Rotating before bounding: the Ising model in a tilted field on an open chain of three sites

Each site has a spin ½ with Pauli matrices X, Y, Z, and a string is a product of these. Enclose the lowest eigenvalue E₀ of
  (a) H = −Z₁Z₂ − Z₂Z₃ − 2X₁ − 5X₂ − 2X₃ − Z₁ − Z₂ − Z₃
  (b) H = Z₁Z₂ + Z₂Z₃ − 3X₁ − 3X₂ − 3X₃ − Z₁ − 2Z₂ − Z₃
  (c) H = −4Z₁Z₂ − 4Z₂Z₃ − 5X₁ − 2X₂ − 5X₃ − 2Z₁ − Z₂ − 2Z₃

Bounds, including intermediate ones, are rounded outwards (lower ones down, upper ones up). Percentages come from the rounded numbers as printed.

(a) A sum Σ aP of mutually anticommuting strings squares to Σ a², so it is at least −√(Σ a²). Splitting the terms into such groups,
  −2X₁ − Z₁ ≥ −√(4 + 1) = −√5
  −5X₂ − Z₂ ≥ −√(25 + 1) = −√26
  −2X₃ − Z₃ ≥ −√(4 + 1) = −√5
  −Z₁Z₂ − Z₂Z₃ ≥ −2 (term by term)
and E₀ ≥ −2 − 2√5 − √26 ≥ −11.5712.

A unitary U = exp(iθG/2) keeps the spectrum but changes this bound, so G and θ can be chosen to improve it. A string P that anticommutes with G becomes U†PU = cP + i·sPG, where c = cos θ and s = sin θ. G = Z₁Y₂ with c = 0.96, s = 0.28 sends
  −Z₁Z₂ → −0.96Z₁Z₂ − 0.28X₂, −Z₂Z₃ → −0.96Z₂Z₃ − 0.28Z₁X₂Z₃, −2X₁ → −1.92X₁ − 0.56Y₁Y₂, −5X₂ → −4.8X₂ + 1.4Z₁Z₂, −Z₂ → −0.96Z₂ − 0.28Z₁X₂
and gives H′ = 0.44Z₁Z₂ − 5.08X₂ − 0.96Z₂Z₃ − 0.28Z₁X₂Z₃ − 1.92X₁ − 0.56Y₁Y₂ − 2X₃ − Z₁ − 0.96Z₂ − 0.28Z₁X₂ − Z₃.
G = Y₃ with c = 0.96, s = 0.28 sends
  −0.96Z₂Z₃ → −0.9216Z₂Z₃ − 0.2688Z₂X₃, −0.28Z₁X₂Z₃ → −0.2688Z₁X₂Z₃ − 0.0784Z₁X₂X₃, −2X₃ → −1.92X₃ + 0.56Z₃, −Z₃ → −0.96Z₃ − 0.28X₃
and gives H″ = 0.44Z₁Z₂ − 5.08X₂ − 0.9216Z₂Z₃ − 0.2688Z₂X₃ − 0.2688Z₁X₂Z₃ − 0.0784Z₁X₂X₃ − 1.92X₁ − 0.56Y₁Y₂ − 2.2X₃ − 0.4Z₃ − Z₁ − 0.96Z₂ − 0.28Z₁X₂.

Grouping again,
  −1.92X₁ − Z₁ ≥ −2.165
  −5.08X₂ − 0.96Z₂ − 0.56Y₁Y₂ ≥ −5.201
  −0.28Z₁X₂ + 0.44Z₁Z₂ ≥ −0.522
  −2.2X₃ − 0.2688Z₁X₂Z₃ − 0.9216Z₂Z₃ ≥ −2.401
  −0.0784Z₁X₂X₃ − 0.2688Z₂X₃ − 0.4Z₃ ≥ −0.489
so E₀ ≥ −10.778.

For an upper bound, use the original H and take these blocks side by side (unnormalized, with Z = 1 on ↑):
  2|↑⟩ + |↓⟩ on site 1, with ⟨X₁⟩ = 4/5, ⟨Z₁⟩ = 3/5
  3|↑⟩ + 2|↓⟩ on site 2, with ⟨X₂⟩ = 12/13, ⟨Z₂⟩ = 5/13
  2|↑⟩ + |↓⟩ on site 3, with ⟨X₃⟩ = 4/5, ⟨Z₃⟩ = 3/5
A term's mean is the product of its parts' means in the blocks. This gives ⟨H⟩ = −(3/5)·(5/13) − (5/13)·(3/5) − 2·(4/5) − 5·(12/13) − 2·(4/5) − 3/5 − 5/13 − 3/5 = −641/65 ≤ −9.8615.

Hence −10.778 ≤ E₀ ≤ −9.8615, a gap of 9.3% of the trial energy's depth below the spectrum's mean (at 0). Numerically (uncertified) E₀ ≈ −9.9444, so the lower bound has 91% of the slack.

(b) Grouping the terms,
  −3X₁ − Z₁ ≥ −√(9 + 1) = −√10
  −3X₂ − 2Z₂ ≥ −√(9 + 4) = −√13
  −3X₃ − Z₃ ≥ −√(9 + 1) = −√10
  Z₁Z₂ + Z₂Z₃ ≥ −2 (term by term)
and E₀ ≥ −2 − 2√10 − √13 ≥ −11.9302.

G = Y₁ with c = 0.96, s = 0.28 sends
  Z₁Z₂ → 0.96Z₁Z₂ + 0.28X₁Z₂, −3X₁ → −2.88X₁ + 0.84Z₁, −Z₁ → −0.96Z₁ − 0.28X₁
and gives H′ = 0.96Z₁Z₂ + 0.28X₁Z₂ + Z₂Z₃ − 3.16X₁ − 0.12Z₁ − 3X₂ − 3X₃ − 2Z₂ − Z₃.
G = Y₃ with c = 0.96, s = 0.28 sends
  Z₂Z₃ → 0.96Z₂Z₃ + 0.28Z₂X₃, −3X₃ → −2.88X₃ + 0.84Z₃, −Z₃ → −0.96Z₃ − 0.28X₃
and gives H″ = 0.96Z₁Z₂ + 0.28X₁Z₂ + 0.96Z₂Z₃ + 0.28Z₂X₃ − 3.16X₁ − 0.12Z₁ − 3X₂ − 3.16X₃ − 0.12Z₃ − 2Z₂.

Grouping again,
  −3.16X₁ + 0.96Z₁Z₂ ≥ −3.303
  −0.12Z₁ + 0.28X₁Z₂ ≥ −0.305
  −3X₂ − 2Z₂ ≥ −3.606
  −3.16X₃ + 0.96Z₂Z₃ ≥ −3.303
  0.28Z₂X₃ − 0.12Z₃ ≥ −0.305
so E₀ ≥ −10.822.

For an upper bound, use the original H and take the state:
  6|↑↑↑⟩ + 5|↑↑↓⟩ + 5|↑↓↑⟩ + 3|↑↓↓⟩ + 5|↓↑↑⟩ + 5|↓↑↓⟩ + 3|↓↓↑⟩ + 2|↓↓↓⟩ on sites 1, 2 and 3, with ⟨X₁⟩ = ⟨X₃⟩ = 76/79, ⟨Z₁⟩ = ⟨Z₃⟩ = 16/79, ⟨X₂⟩ = 70/79, ⟨Z₂⟩ = 32/79, ⟨Z₁Z₂⟩ = ⟨Z₂Z₃⟩ = −5/79
This gives ⟨H⟩ = −5/79 − 5/79 − 3·(76/79) − 3·(70/79) − 3·(76/79) − 16/79 − 2·(32/79) − 16/79 = −772/79 ≤ −9.7721.

Hence −10.822 ≤ E₀ ≤ −9.7721, a gap of 11% of the trial energy's depth below the spectrum's mean (at 0). Numerically E₀ ≈ −9.7964, so the lower bound has 98% of the slack.

(c) Grouping the terms,
  −5X₁ − 4Z₁Z₂ ≥ −√(25 + 16) = −√41
  −2X₂ − Z₂ ≥ −√(4 + 1) = −√5
  −5X₃ − 4Z₂Z₃ ≥ −√(25 + 16) = −√41
  −2Z₁ − 2Z₃ ≥ −4 (term by term)
and E₀ ≥ −4 − √5 − 2√41 ≥ −19.0424.

G = Y₁Z₂ with c = 0.6, s = −0.8 sends
  −4Z₁Z₂ → −2.4Z₁Z₂ + 3.2X₁, −5X₁ → −3X₁ − 4Z₁Z₂, −2X₂ → −1.2X₂ + 1.6Y₁Y₂, −2Z₁ → −1.2Z₁ + 1.6X₁Z₂
and gives H′ = −6.4Z₁Z₂ + 0.2X₁ − 4Z₂Z₃ − 1.2X₂ + 1.6Y₁Y₂ − 5X₃ − 1.2Z₁ + 1.6X₁Z₂ − Z₂ − 2Z₃.
G = Z₂Y₃ with c = 0.6, s = −0.8 sends
  −4Z₂Z₃ → −2.4Z₂Z₃ + 3.2X₃, −1.2X₂ → −0.72X₂ + 0.96Y₂Y₃, 1.6Y₁Y₂ → 0.96Y₁Y₂ + 1.28Y₁X₂Y₃, −5X₃ → −3X₃ − 4Z₂Z₃, −2Z₃ → −1.2Z₃ + 1.6Z₂X₃
and gives H″ = −6.4Z₁Z₂ + 0.2X₁ − 6.4Z₂Z₃ + 0.2X₃ − 0.72X₂ + 0.96Y₂Y₃ + 0.96Y₁Y₂ + 1.28Y₁X₂Y₃ − 1.2Z₁ + 1.6X₁Z₂ − Z₂ − 1.2Z₃ + 1.6Z₂X₃.

Grouping again,
  0.2X₁ − 1.2Z₁ ≥ −1.217
  −0.72X₂ + 1.6X₁Z₂ − 6.4Z₁Z₂ + 0.96Y₂Y₃ ≥ −6.706
  −Z₂ ≥ −1
  0.96Y₁Y₂ + 1.6Z₂X₃ − 6.4Z₂Z₃ ≥ −6.667
  0.2X₃ − 1.2Z₃ + 1.28Y₁X₂Y₃ ≥ −1.766
so E₀ ≥ −17.356.

For an upper bound, use the original H and take these blocks side by side:
  3|↑⟩ + |↓⟩ on site 1, with ⟨X₁⟩ = 3/5, ⟨Z₁⟩ = 4/5
  7|↑⟩ + |↓⟩ on site 2, with ⟨X₂⟩ = 7/25, ⟨Z₂⟩ = 24/25
  3|↑⟩ + |↓⟩ on site 3, with ⟨X₃⟩ = 3/5, ⟨Z₃⟩ = 4/5
This gives ⟨H⟩ = −4·(4/5)·(24/25) − 4·(24/25)·(4/5) − 5·(3/5) − 2·(7/25) − 5·(3/5) − 2·(4/5) − 24/25 − 2·(4/5) = −16.864.

Hence −17.356 ≤ E₀ ≤ −16.864, a gap of 2.9% of the trial energy's depth below the spectrum's mean (at 0). Numerically E₀ ≈ −16.9774, so the lower bound has 77% of the slack.